A contact force in a linear-plus-cubic potential

(a) A particle on the line has H = −d²/dx² + 2δ(x) + V with V = |x|³/2 − |x|/4 (ħ²/2m = 1). Enclose its lowest energy E₀.
(b) As in (a), with V = |x|³/2 − |x|.
(c) As in (a), with V = |x|³/2 − 2|x|.

Bounds are rounded outwards (lower ones down, upper ones up). Gaps and percentages come from the rounded numbers as printed.

(a) The ground state is even, so work on x > 0. The energy is ∫(ψ′² + Vψ²) + ψ(0)². Completing the square with any W gives ∫((ψ′ + Wψ)² + Uψ²), with U = V + W′ − W², plus a boundary term. The boundary term is (W(0) + 1)ψ(0)², so W(0) = −1 gives E₀ ≥ inf U.

With W = ax − 1, inf U is largest near a = 1.54. For W = 3x/2 − 1, U = x³/2 − x/4 + 3/2 − (9x²/4 − 3x + 1), and
  U − 1/2 = x³/2 − 9x²/4 + 11x/4 = (1/2)x(x − 9/4)² + 7x/32 ≥ 0
so E₀ ≥ 1/2 = 0.5.

With W = ax/(x + 2) − 1, inf U is largest near a = 4.05. For W = 4x/(x + 2) − 1, U = x³/2 − x/4 + 8/(x + 2)² − (3x − 2)²/(x + 2)², and
  (x + 2)²(U − 1) = x⁵/2 + 2x⁴ + 7x³/4 − 11x² + 7x = x(x − 1)²(x²/2 + 3x + 7) + x³/4 ≥ 0
so E₀ ≥ 1.

Upper bound. In this form of the energy a trial state needs no condition at 0. Take ψ = (1 + 7x/2)φ with φ = e^(−3x/2), so that ψ′/φ = 2 − 21x/4. Averaging over the normalized φ², ⟨xⁿ⁺¹⟩/⟨xⁿ⟩ = (n + 1)/3, so ⟨x⟩ = 1/3, ⟨x²⟩ = 2/9, ⟨x³⟩ = 2/9, ⟨x⁴⟩ = 8/27 and ⟨x⁵⟩ = 40/81. Then
  norm = ⟨49x²/4 + 7x + 1⟩ = 49/18 + 7/3 + 1 = 109/18
  kinetic = ⟨441x²/16 − 21x + 4⟩ = 49/8 − 7 + 4 = 25/8
  potential = ⟨49x⁵/8 + 7x⁴/2 − 41x³/16 − 7x²/4 − x/4⟩ = 245/81 + 28/27 − 41/72 − 7/18 − 1/12 = 1957/648
Also ψ(0)²/∫φ² = 3, so E₀ ≤ (25/8 + 1957/648 + 3)/(109/18) = 2963/1962 < 1.52.

So 1.00 ≤ E₀ ≤ 1.52, a gap of 38% of the zero-point energy (1.37). Numerically (uncertified) E₀ ≈ 1.304. On the same scale the lower bounds 0.50 and 1.00 miss it by 59% and 22%, and the upper by 16%.

(b) The boundary term is (W(0) + 1)ψ(0)², so W(0) = −1 gives E₀ ≥ inf U.

With W = ax − 1, inf U is largest near a = 1.36. For W = 4x/3 − 1, U = x³/2 − x + 4/3 − (16x²/9 − 8x/3 + 1), and
  U − 1/3 = x³/2 − 16x²/9 + 5x/3 = (1/2)x(x − 16/9)² + 7x/81 ≥ 0
so E₀ ≥ 1/3 > 0.33.

With W = ax/(x + 5) − 1, inf U is largest near a = 7.23. For W = 23x/(3(x + 5)) − 1, U = x³/2 − x + 115/(3(x + 5)²) − 25(4x − 3)²/(9(x + 5)²), and
  (x + 5)²(U − 5/12) = x⁵/2 + 5x⁴ + 23x³/2 − 1975x²/36 + 75x/2 + 35/12 = x(x − 5/4)²(x²/2 + 25x/4 + 843/32) + (355/288)(x − 3/2)² + 55x/1536 + 55/384 ≥ 0
so E₀ ≥ 5/12 > 0.41.

Upper bound. Take ψ = (1 + 7x/2)φ with φ = e^(−3x/2), so that ψ′/φ = 2 − 21x/4. Averaging over the normalized φ², ⟨xⁿ⁺¹⟩/⟨xⁿ⟩ = (n + 1)/3, so ⟨x⟩ = 1/3, ⟨x²⟩ = 2/9, ⟨x³⟩ = 2/9, ⟨x⁴⟩ = 8/27 and ⟨x⁵⟩ = 40/81. Then
  norm = ⟨49x²/4 + 7x + 1⟩ = 49/18 + 7/3 + 1 = 109/18
  kinetic = ⟨441x²/16 − 21x + 4⟩ = 49/8 − 7 + 4 = 25/8
  potential = ⟨49x⁵/8 + 7x⁴/2 − 47x³/4 − 7x² − x⟩ = 245/81 + 28/27 − 47/18 − 14/9 − 1/3 = −71/162
Also ψ(0)²/∫φ² = 3, so E₀ ≤ (25/8 − 71/162 + 3)/(109/18) = 3685/3924 < 0.94.

Take ψ = (1 + 3x + 6x²)φ with φ = e^(−2x), so that ψ′/φ = −12x² + 6x + 1. Averaging over the normalized φ², ⟨xⁿ⁺¹⟩/⟨xⁿ⟩ = (n + 1)/4, so ⟨x⟩ = 1/4, ⟨x²⟩ = 1/8, ⟨x³⟩ = 3/32, ⟨x⁴⟩ = 3/32, ⟨x⁵⟩ = 15/128, ⟨x⁶⟩ = 45/256 and ⟨x⁷⟩ = 315/1024. Then
  norm = ⟨36x⁴ + 36x³ + 21x² + 6x + 1⟩ = 27/8 + 27/8 + 21/8 + 3/2 + 1 = 95/8
  kinetic = ⟨144x⁴ − 144x³ + 12x² + 12x + 1⟩ = 27/2 − 27/2 + 3/2 + 3 + 1 = 11/2
  potential = ⟨18x⁷ + 18x⁶ − 51x⁵/2 − 33x⁴ − 41x³/2 − 6x² − x⟩ = 2835/512 + 405/128 − 765/256 − 99/32 − 123/64 − 3/4 − 1/4 = −155/512
Also ψ(0)²/∫φ² = 4, so E₀ ≤ (11/2 − 155/512 + 4)/(95/8) = 4709/6080 < 0.78.

So 0.41 ≤ E₀ ≤ 0.78, a gap of 30% of the zero-point energy (1.22). Numerically (uncertified) E₀ ≈ 0.676. On the same scale the lower bounds 0.33 and 0.41 miss it by 28% and 22%, and the upper bounds 0.94 and 0.78 by 22% and 8.5%.

(c) The boundary term is (W(0) + 1)ψ(0)², so W(0) = −1 gives E₀ ≥ inf U.

With W = ax − 1, inf U is largest near a = 1.01. For W = x − 1, U = x³/2 − 2x + 1 − (x² − 2x + 1), and
  U + 16/27 = x³/2 − x² + 16/27 = (x − 4/3)²(x/2 + 1/3) ≥ 0
so E₀ ≥ −16/27 > −0.60.

Upper bound. Take ψ = (1 + 4x)φ with φ = e^(−3x/2), so that ψ′/φ = 5/2 − 6x. Averaging over the normalized φ², ⟨xⁿ⁺¹⟩/⟨xⁿ⟩ = (n + 1)/3, so ⟨x⟩ = 1/3, ⟨x²⟩ = 2/9, ⟨x³⟩ = 2/9, ⟨x⁴⟩ = 8/27 and ⟨x⁵⟩ = 40/81. Then
  norm = ⟨16x² + 8x + 1⟩ = 32/9 + 8/3 + 1 = 65/9
  kinetic = ⟨36x² − 30x + 25/4⟩ = 8 − 10 + 25/4 = 17/4
  potential = ⟨8x⁵ + 4x⁴ − 63x³/2 − 16x² − 2x⟩ = 320/81 + 32/27 − 7 − 32/9 − 2/3 = −493/81
Also ψ(0)²/∫φ² = 3, so E₀ ≤ (17/4 − 493/81 + 3)/(65/9) = 29/180 < 0.17.

Take ψ = (1 + 2x + 8x²)φ with φ = e^(−2x), so that ψ′/φ = 12x − 16x². Averaging over the normalized φ², ⟨xⁿ⁺¹⟩/⟨xⁿ⟩ = (n + 1)/4, so ⟨x⟩ = 1/4, ⟨x²⟩ = 1/8, ⟨x³⟩ = 3/32, ⟨x⁴⟩ = 3/32, ⟨x⁵⟩ = 15/128, ⟨x⁶⟩ = 45/256 and ⟨x⁷⟩ = 315/1024. Then
  norm = ⟨64x⁴ + 32x³ + 20x² + 4x + 1⟩ = 6 + 3 + 5/2 + 1 + 1 = 27/2
  kinetic = ⟨256x⁴ − 384x³ + 144x²⟩ = 24 − 36 + 18 = 6
  potential = ⟨32x⁷ + 16x⁶ − 118x⁵ − 62x⁴ − 79x³/2 − 8x² − 2x⟩ = 315/32 + 45/16 − 885/64 − 93/16 − 237/64 − 1 − 1/2 = −195/16
Also ψ(0)²/∫φ² = 4, so E₀ ≤ (6 − 195/16 + 4)/(27/2) = −35/216 < −0.16.

So −0.60 ≤ E₀ ≤ −0.16, a gap of 35% of the zero-point energy (1.24). Numerically (uncertified) E₀ ≈ −0.295. On the same scale the lower bound misses it by 25%, and the upper bounds 0.17 and −0.16 by 38% and 11%.